A ground-state bootstrap for a spin-½ chain with XIX and ZZ terms

Each site n ∈ ℤ has a spin ½, with Pauli matrices Xₙ, Yₙ, Zₙ, and

H = Σₙ [XₙXₙ₊₂ + 0.75 ZₙZₙ₊₁].

Without a trial state, bound ⟨ZₙZₙ₊₂⟩ and the energy per site, e, in every translation-invariant ground state.

Bounds are rounded outwards (lower ones down, upper ones up). Widths and percentages come from the printed bounds.

A ground state is stationary and no local operator A can lower its energy, so ⟨[H, A]⟩ = 0 and ⟨A†[H, A]⟩ ≥ 0. Here

[H, Xₙ] = 2i(0.75Zₙ₋₁Yₙ + 0.75YₙZₙ₊₁),
[H, Yₙ] = 2i(−0.75Zₙ₋₁Xₙ − 0.75XₙZₙ₊₁ + Xₙ₋₂Zₙ + ZₙXₙ₊₂),
[H, Zₙ] = 2i(−Xₙ₋₂Yₙ − YₙXₙ₊₂).

A semidefinite program over locally translation-invariant density matrices on three spins gives only ⟨ZₙZₙ₊₂⟩ ≥ −1. Each line adds one equation, or the real part of one inequality, rescaled and with its strings translated to the origin. It was picked for its gain and brevity, from up to 12 violated ones tried at that step. Its value at the previous optimum and the program's new bound follow. Any last steps that gained almost nothing are left out.
- A = 3X₁X₂ + Y₁Y₂: ⟨15Z₁Z₂ + 4X₁X₃ − 9Z₁Z₃⟩ ≤ 0 (was 9.00), and now ⟨ZₙZₙ₊₂⟩ ≥ −0.662.

Starting afresh from e ≤ 1.251:
- A = X₁ − 2iY₁Z₂: ⟨15Z₁Z₂ + 32X₁X₃ + 6Z₁Z₃⟩ ≤ −6 (was 40.60), and now e ≤ 0.001.
- A = 3X₁X₂ + Y₁Y₂: ⟨15Z₁Z₂ + 4X₁X₃ − 9Z₁Z₃⟩ ≤ 0 (was 9.00), and now e ≤ −0.152.
- A = X₁ − iY₁Z₂: ⟨6Z₁Z₂ + 8X₁X₃ + 3Z₁Z₃⟩ ≤ −3 (was 1.39), and now e ≤ −0.204.
The short conditions tried left ⟨ZₙZₙ₊₂⟩ ≤ 1 almost or wholly unchanged.

The state may be averaged over complex conjugation and over the Pauli strings that commute with H, which settles many equations. With the remaining ones that fit the window (for single strings A within it), and the inequalities of all A on k adjacent spins, the bounds are as follows. Widths are those of e, relative to the estimate |e| ≈ 1.07616 from the trial state below.

spins | k | equations | ⟨ZₙZₙ₊₂⟩ | e | width / |e| | time
3 | 2 | 0 | −0.651 to 1 | −1.251 to −0.249 | 93% | 0.07 s
4 | 2 | 0 | −0.651 to 1 | −1.251 to −0.249 | 93% | 0.08 s
5 | 3 | 2 | −0.296 to 0.945 | −1.105 to −0.492 | 57% | 0.2 s
6 | 4 | 8 | −0.055 to 0.933 | −1.098 to −0.593 | 47% | 2 s
7 | 4 | 64 | −0.023 to 0.863 | −1.093 to −0.599 | 46% | 15 s

A matrix-product state of bond dimension 32 has ⟨ZₙZₙ₊₂⟩ = 0.1127 and proves e ≤ −1.07616. On seven spins:

conditions | ⟨ZₙZₙ₊₂⟩
equations only | −1 to 1
equations, k = 1 | −1 to 1
equations, k = 2 | −0.476 to 0.909
equations, k = 3 | −0.228 to 0.871
equations, k = 4 | −0.023 to 0.863
e ≤ −1.07616 only | 0.043 to 0.541
equations, k = 4, e ≤ −1.07616 | 0.097 to 0.359

The interval from commutators, of width 0.886, is 1.8 times wider than the one from the trial energy, of width 0.498. On seven spins positivity alone gives e ≥ −1.093, and commutators add nothing to these digits. Without a trial state, the best bounds are −0.023 ≤ ⟨ZₙZₙ₊₂⟩ ≤ 0.863 and −1.093 ≤ e ≤ −0.599. They come from the first table's row for seven spins. The programs' certificates are not printed.